A strict-correlation bound on the ground state of three electrons hopping on 7 sites in a row

A finite lattice model has three spin-polarized electrons, at most one per site. The sites are at A 0, B 1, C 2, D 3, E 4, F 5, G 6. The gate-screened pair energy 200(1/r − 1/√(r² + 16)) is rounded to w = 151, 55, 27, 15, 9, 6 at distances r = 1, 2, 3, 4, 5, 6. With n_i counting the particles on site i, the Hamiltonian is Ĥ = T + W, where W is the total repulsion and T hops with amplitude −t = −8 along the bonds AB, BC, CD, DE, EF, FG. E₀ is its lowest eigenvalue.

Bounds are rounded outwards (lower ones down, upper ones up). Gaps come from the printed numbers.

The pair energies are
    B   C   D   E   F   G
A 151  55  27  15   9   6
B     151  55  27  15   9
C         151  55  27  15
D             151  55  27
E                 151  55
F                     151

Upper bounds. Without hopping, the best configuration (list of occupied sites) is ADG, with repulsion 27 + 6 + 27 = 60, so E₀ ≤ 60. A trial vector from diagonalizing 35 states gives E₀ ≤ 50.20, with ⟨n⟩ = A 0.94, B 0.06, C 0.11, D 0.78, E 0.11, F 0.06, G 0.94. Gaps are relative to the 9.80 that hopping gains.

Lower bounds. For any potential u, Ĥ = (T + Σ u_i n_i) + (W − Σ u_i n_i). The first part describes free fermions, and is at least the sum of its lowest filled levels, which are rounded down here. The second is classical, and is at least its minimum over the 35 configurations.
1. Take u = 0. The filled levels sum to −14.79 − 11.32 − 6.13 = −32.24. The classical minimum is 60, at ADG. So E₀ ≥ 27.76 (gap 229%).
2. Take the mean field of the trial occupations, Σ_{j≠i} w_ij ⟨n_j⟩, rounded and shifted: u = (0, 170, 156, 47, 156, 170, 0). The filled levels sum to −0.38 − 0.38 + 45.83 = 45.07. The classical minimum is 193 − 496 = −303, at BCF (tied with BEF). So E₀ ≥ −257.93 (gap 3144%).
3. Maximize over u, which is Kohn–Sham theory with the strictly correlated functional, and round: u = (0, 18, 18, 5, 18, 18, 0). The filled levels sum to −4.32 − 3.47 − 1.14 = −8.93. The classical minimum is 91 − 36 = 55, at ACF (tied with ADG and BEG). So E₀ ≥ 46.07 (gap 42%).

Before u is rounded, mixtures of the free ground states and of the classical minima share one density, A 0.85, B 0.15, C 0.15, D 0.69, E 0.15, F 0.15, G 0.85 (uncertified; rounding makes them total 2.99). The determinant of the filled levels is itself a trial state, with energy at most 57.7. The gap of 4.13 has two sources: the trial vector lies 2.07 above step 3's sum of levels and 2.06 above its classical minimum. Eight of the vector's likeliest configurations are
configuration | repulsion W | Σu | W − Σu above its minimum | probability
ADG | 27 + 6 + 27 = 60 | 5 | 0 | 0.698
ACG | 55 + 6 + 15 = 76 | 18 | 3 | 0.096
AEG | 15 + 6 + 55 = 76 | 18 | 3 | 0.096
ADF | 27 + 9 + 55 = 91 | 23 | 13 | 0.041
BDG | 55 + 9 + 27 = 91 | 23 | 13 | 0.041
ACF | 55 + 9 + 27 = 91 | 36 | 0 | 0.011
BEG | 27 + 9 + 55 = 91 | 36 | 0 | 0.011
BDF | 55 + 15 + 55 = 125 | 41 | 29 | 0.0021

Changing the hopping, with u optimized anew and each gap relative to that hopping's gain:
t | E₀ ≥, with u = 0 | E₀ ≥, best u | E₀ ≤ | gap
3 | 47.9 | 57.72 | 58.37 | 40%
8 | 27.7 | 46.07 | 50.20 | 42%
10 | 19.7 | 39.97 | 45.76 | 41%
30 | −60.9 | −30.65 | −13.73 | 23%
100 | −342.8 | −301.65 | −275.09 | 7.9%
300 | −1148.3 | −1102.53 | −1070.70 | 2.8%